Order of two Bloch levels at X in a face-centred cubic lattice with space group Fd3̄m

A particle in the infinite continuum has H = −∇² + V, with

V = −2 C₁ − 1.5 C₂
C₁ = cos(2x + 2y) − cos(2x − 2y) + cyclic
C₂ = cos(3x + y + z) + cos(3x + y − z) + cos(3x − y + z) − cos(3x − y − z) + cyclic

Lengths are in units of a/2π and energies of (2πħ/a)²/2m, for a cube of side a. Reciprocal vectors G = (h, j, l) have integer entries that are all even or all odd, and |G|² = h² + j² + l².

At Bloch vector k = (1, 0, 0), sector A is even under (x, y, z) → (x, −z + π/2, −y + π/2), and odd under (−x + π/2, y, −z + π/2). Sector B is even under (x, z, y), and odd under (x, −z + π/2, −y + π/2) and (−x, y + π/2, z + π/2). Bound their lowest levels, E_A and E_B, and Δ = E_B − E_A. “+ cyclic” adds the two images, under x → y → z → x, of all the terms before it in its sum.

Bounds are rounded outwards (lower ones down, upper ones up), and each term in a sum's upper bound is rounded up. Percentages, and bounds on Δ for this V, come from the printed numbers.

Term by term V ≥ −(2×6 + 1.5×12) = −30, and subdividing the cell proves V ≥ v = −9.01.

Sector A has symmetrized waves of kinetic energy 1, 2, 5, …, of which twelve are needed.

function | kinetic energy t | mean square
f₁ = cos x − sin x | 1 | 1
f₂ = cos x sin 2y − sin x sin 2y + cos x sin 2z − sin x sin 2z | 5 | 1
f₃ = sin 2x sin(y + z) − sin 2x cos(y − z) | 6 | 1/2
f₄ = cos 2x sin(y + z) + cos 2x cos(y − z) | 6 | 1/2
f₅ = cos x cos(2y + 2z) + sin x cos(2y − 2z) | 9 | 1/2
f₆ = sin x cos(2y + 2z) + cos x cos(2y − 2z) | 9 | 1/2
f₇ = cos(3y + z) + sin(3y − z) + cos(y + 3z) − sin(y − 3z) | 10 | 2
f₈ = cos 3x sin 2y + sin 3x sin 2y + cos 3x sin 2z + sin 3x sin 2z | 13 | 1
f₉ = [cos(3y + z) − sin(3y − z) + cos(y + 3z) + sin(y − 3z)] cos 2x | 14 | 1
f₁₀ = [cos(3y + z) + sin(3y − z) + cos(y + 3z) − sin(y − 3z)] sin 2x | 14 | 1
f₁₁ = sin 4x sin(y + z) + sin 4x cos(y − z) | 18 | 1/2
f₁₂ = cos 4x sin(y + z) − cos 4x cos(y − z) | 18 | 1/2

C₁f₁ = f₂ + f₅ − f₆ − f₈
C₂f₁ = −f₃ + f₄ + f₇ + f₉ − f₁₀ − f₁₁ − f₁₂
Vf₁ = −2 f₂ + 1.5 f₃ − 1.5 f₄ − 2 f₅ + 2 f₆ − 1.5 f₇ + 2 f₈ − 1.5 f₉ + 1.5 f₁₀ + 1.5 f₁₁ + 1.5 f₁₂

So f₁ has energy θ = 1, and squared couplings (after normalization) w₂ = 2² = 4, w₃ = 1.5²/2 = 1.125, w₄ = 1.5²/2 = 1.125, w₅ = 2²/2 = 2, w₆ = 2²/2 = 2, w₇ = 1.5²×2 = 4.5, w₈ = 2² = 4, w₉ = 1.5² = 2.25, w₁₀ = 1.5² = 2.25, w₁₁ = 1.5²/2 = 1.125 and w₁₂ = 1.5²/2 = 1.125. W = V − v is nonnegative with mean 9.01 in f₁, so Cauchy–Schwarz gives W ≥ |Wf₁⟩⟨Wf₁|/⟨f₁, Wf₁⟩ (Aronszajn). This rank-one term lifts the lowest level of −∇² + v from −8.01 to at least E, for any E between that and the next level, −7.01, at which Σ w/(t + v − E) ≤ 9.01²/(E + 8.01) − 9.01. At E = −7.02 the left side is 4/3.01 + 2.25/4.01 + 4/7.01 + 4.5/8.01 + 4/11.01 + 4.5/12.01 + 2.25/16.01 ≤ 1.329 + 0.562 + 0.571 + 0.562 + 0.364 + 0.375 + 0.141 = 3.904 and the right is at least 72.99, so E_A ≥ −7.02. V averages 2 in f₂, so f₁ + u f₂ has energy (1 − 4 u + 7 u²)/(1 + u²), and u = 0.3 gives E_A ≤ 0.40.

Sector B starts at t = 2, 5, 6, …, of which nine are needed.

function | t | mean square
g₁ = cos(y + z) | 2 | 1/2
g₂ = cos x cos 2y + cos x cos 2z | 5 | 1/2
g₃ = cos(3y − z) + cos(y − 3z) | 10 | 1
g₄ = cos 3x cos 2y + cos 3x cos 2z | 13 | 1/2
g₅ = sin 2x sin(3y + z) + sin 2x sin(y + 3z) | 14 | 1/2
g₆ = sin 3x sin(2y + 2z) | 17 | 1/4
g₇ = sin x sin 4y + sin x sin 4z | 17 | 1/2
g₈ = cos(3y + 3z) | 18 | 1/2
g₉ = cos x cos(4y + 2z) + cos x cos(2y + 4z) | 21 | 1/2

C₁g₁ = (1/2) g₁ − (1/2) g₃ − g₅ + (1/2) g₈
C₂g₁ = g₂ + g₄ − g₆ − g₇ + g₉
Vg₁ = −g₁ − 1.5 g₂ + g₃ − 1.5 g₄ + 2 g₅ + 1.5 g₆ + 1.5 g₇ − g₈ − 1.5 g₉

Here θ = 2 − 1 = 1, and w₂ = 1.5² = 2.25, w₃ = 1²×2 = 2, w₄ = 1.5² = 2.25, w₅ = 2² = 4, w₆ = 1.5²/2 = 1.125, w₇ = 1.5² = 2.25, w₈ = 1² = 1 and w₉ = 1.5² = 2.25. Now W has mean 8.01, and E = −4.19 lies between −7.01 and −4.01. The sum is 2.25/0.18 + 2/5.18 + 2.25/8.18 + 4/9.18 + 3.375/12.18 + 1/13.18 + 2.25/16.18 ≤ 12.500 + 0.387 + 0.276 + 0.436 + 0.278 + 0.076 + 0.140 = 14.093, against 8.01²/2.82 − 8.01 ≥ 14.741, so E_B ≥ −4.19. V averages 0 in g₂, so g₁ + u g₂ has energy (1 − 3 u + 5 u²)/(1 + u²), and u = 0.33 gives E_B ≤ 0.51.

So far −4.59 ≤ Δ ≤ 7.53, which leaves the order open. Now let P project on a sector's n functions of least kinetic energy, listed above or not. Ritz's upper bound ignores the rest. Schur's lower bound keeps the couplings to them, but lowers V to −9.01 among them. Aronszajn's lowers W = V + 9.01 ≥ 0 to WP(PWP)⁻¹PW, and also bounds the second level, which Temple's inequality needs.

sector | n | Ritz (upper) | Schur | Aronszajn | Temple | (upper − best lower)/splitting | time
A | 1 | 1.00 | −7.02 | −7.02 | no bound | 1367% | 4 ms
A | 3 | 0.32 | −5.67 | −3.71 | no bound | 687% | 5 ms
A | 8 | −0.31 | −3.08 | −2.14 | −18.70 | 312% | 6 ms
A | 18 | −1.12 | −1.41 | −1.35 | −3.70 | 39% | 7 ms
A | 40 | −1.266 | −1.286 | −1.284 | −1.596 | 3.1% | 10 ms
A | 88 | −1.28058 | −1.28108 | −1.28105 | −1.29550 | 0.080% | 25 ms
A | 196 | −1.2809929 | −1.2809941 | −1.2809942 | −1.2810549 | 0.00020% | 94 ms
B | 1 | 1.00 | −4.57 | −4.19 | no bound | 884% | 4 ms
B | 3 | 0.39 | −2.32 | −1.63 | no bound | 344% | 5 ms
B | 8 | −0.20 | −1.20 | −0.97 | −5.13 | 131% | 5 ms
B | 19 | −0.641 | −0.723 | −0.710 | −1.402 | 12% | 7 ms
B | 43 | −0.6893 | −0.6954 | −0.6949 | −0.7842 | 0.95% | 11 ms
B | 97 | −0.694102 | −0.694171 | −0.694168 | −0.696081 | 0.011% | 27 ms
B | 216 | −0.69416167 | −0.69416179 | −0.69416187 | −0.69416717 | 2.0×10⁻⁵% | 0.1 s

Hence 0.58683111 ≤ Δ ≤ 0.58683243, and A is lower. Among all the levels at this k (uncertified), E_A is shared by bands 1 and 2 and E_B is shared by bands 3 and 4.

First-order perturbation theory gives Δ = 0, missing the splitting. Second order gives 1 − 4/4 − 2.25/5 − 4/8 − 4.5/9 − 4/12 − 4.5/13 − 2.25/17 ≈ −2.262 for A, which is provably too low, by about 167% of |Δ|. For B it gives 1 − 2.25/3 − 2/8 − 2.25/11 − 4/12 − 3.375/15 − 1/16 − 2.25/19 ≈ −0.944, which is provably too low, by about 43% of |Δ|.

With λV in place of V, the two unrounded second-order sums predict Δ ≈ 1 − λ + 1.318 λ².

λ | predicted | certified Δ
−1 | 3.32 | [8.66, 8.67]
0.25 | 0.832 | [0.810, 0.811]
0.5 | 0.830 | [0.704, 0.705]
1 | 1.32 | [0.586, 0.587]
2 | 4.27 | [0.353, 0.354]
4 | 18.1 | [0.104, 0.105]